Hooke's atom, between two solvable couplings

Two electrons in ℝ³ have H = ½(p₁² + p₂² + r₁² + r₂²) + V in oscillator units, with V = 20/r at distance r. In atomic units that is ω = 1/400. E is the lowest level with relative angular momentum 4 (a singlet) and an unexcited centre of mass.

Bounds are rounded outwards (lower ones down, upper ones up), and λ's fraction of the way between the solvable couplings is rounded down. Relative errors come from the printed numbers.

Write the state as f(r) times the free r⁴ exp(−r²/4). On f, H = 7 + K + V, and means ⟨…⟩ have the weight r¹⁰ exp(−r²/2). Here Krᵏ = k rᵏ − k(k + 9) rᵏ⁻². With V = λ/r and ε = E − 7, f = Σcₖrᵏ needs k(k + 9)cₖ = λcₖ₋₁ + (k − 2 − ε)cₖ₋₂, with c₀ = 1.

To end at degree 5 the series needs ε = 5, and then c₁ = (1/10)λ, c₂ = −5/22 + (1/220)λ², c₃ = −(23/1320)λ + (1/7920)λ³, c₄ = 15/1144 − (41/68640)λ² + (1/411840)λ⁴, c₅ = (823/1201200)λ − (1/82368)λ³ + (1/28828800)λ⁵ and c₆ = −1/6864 + (79/5544000)λ² − (1/6177600)λ⁴ + (1/2594592000)λ⁶. The largest zero of c₆, λ ≈ 17.36521, gives the nodeless ground state f ≈ 1 + 1.737r + 1.143r² + 0.3586r³ + 0.05379r⁴ + 0.003097r⁵.

To end at degree 6 the series needs ε = 6, and then c₁ = (1/10)λ, c₂ = −3/11 + (1/220)λ², c₃ = −(17/792)λ + (1/7920)λ³, c₄ = 3/143 − (157/205920)λ² + (1/411840)λ⁴, c₅ = (293/240240)λ − (47/2882880)λ³ + (1/28828800)λ⁵, c₆ = −1/2145 + (989/32432400)λ² − (61/259459200)λ⁴ + (1/2594592000)λ⁶ and c₇ = −(27/1793792)λ + (467/1117670400)λ³ − (1/415134720)λ⁵ + (1/290594304000)λ⁷. The largest zero of c₇, λ ≈ 21.29685, gives likewise f ≈ 1 + 2.130r + 1.789r² + 0.7625r³ + 0.1747r⁴ + 0.02046r⁵ + 0.0009609r⁶.

ε(λ) is concave, being a minimum of linear functions, and λ = 20 lies at least 0.67015 of the way from 17.36521 to 21.29685, so ε ≥ 5 + 0.67015 ≥ 5.6701. The two exact states, used as trial states, give the tangents 5 + 2.63479 × 0.259272 ≤ 5.6832 and 6 − 1.29685 × 0.249633 ≤ 5.6763, whose slopes are their means of 1/r.

At λ = 20 itself, take ε = 5.669, the best from a scan, and stop at degree 6, working with exact coefficients and rounding only for display:
f ≈ 1 + 2r + 1.5605r² + 0.60756r³ + 0.12357r⁴ + 0.012140r⁵ + 0.00040635r⁶
(K + V − 5.669)f ≈ 4.955×10⁻⁶r⁵ + 0.0001345r⁶.
Both are positive, so Barta gives ε ≥ 5.669.
With 5.748 and degree 5:
f ≈ 1 + 2r + 1.5569r² + 0.60117r³ + 0.11900r⁴ + 0.010400r⁵
(K + V − 5.748)f ≈ −7.072×10⁻⁶r⁴ − 0.007780r⁵.
Their signs differ everywhere, so the mean energy is lower and ε ≤ 5.748.

⟨Krᵏ⟩ = 0 and ⟨r⟩ = μ = (256/63)√(2/π) ≈ 3.242198 give ⟨r²⟩ = 11, ⟨r³⟩ = 12μ, ⟨r⁴⟩ = 143, ⟨r⁵⟩ = 168μ, ⟨r⁶⟩ = 2145, ⟨r⁷⟩ = 2688μ and ⟨r⁸⟩ = 36465, and so on. So Barta's unrounded f has ⟨f²⟩ ≈ 7700.8, mean 5.669 + 0.00530902 and variance 6.54×10⁻⁶. The series ends at degree 7 with one change of sign at λ ≈ 17.93, where the second level is therefore at least 7, and it rises with λ, so Temple subtracts 6.54×10⁻⁶/(7 − 5.67430902).

Against the estimate ε ≈ 5.67430548 from 14 powers:
method | ε | relative error
chord | ≥ 5.6701 | 0.074%
series of degree 6 | ≥ 5.669 | 0.094%
Temple | ≥ 5.6743040 | 2.6×10⁻⁵%
better tangent | ≤ 5.6763 | 0.035%
series of degree 5 | ≤ 5.748 | 1.3%
mean of Barta's f | ≤ 5.6743091 | 6.4×10⁻⁵%
Hence 12.6743040 ≤ E ≤ 12.6743091.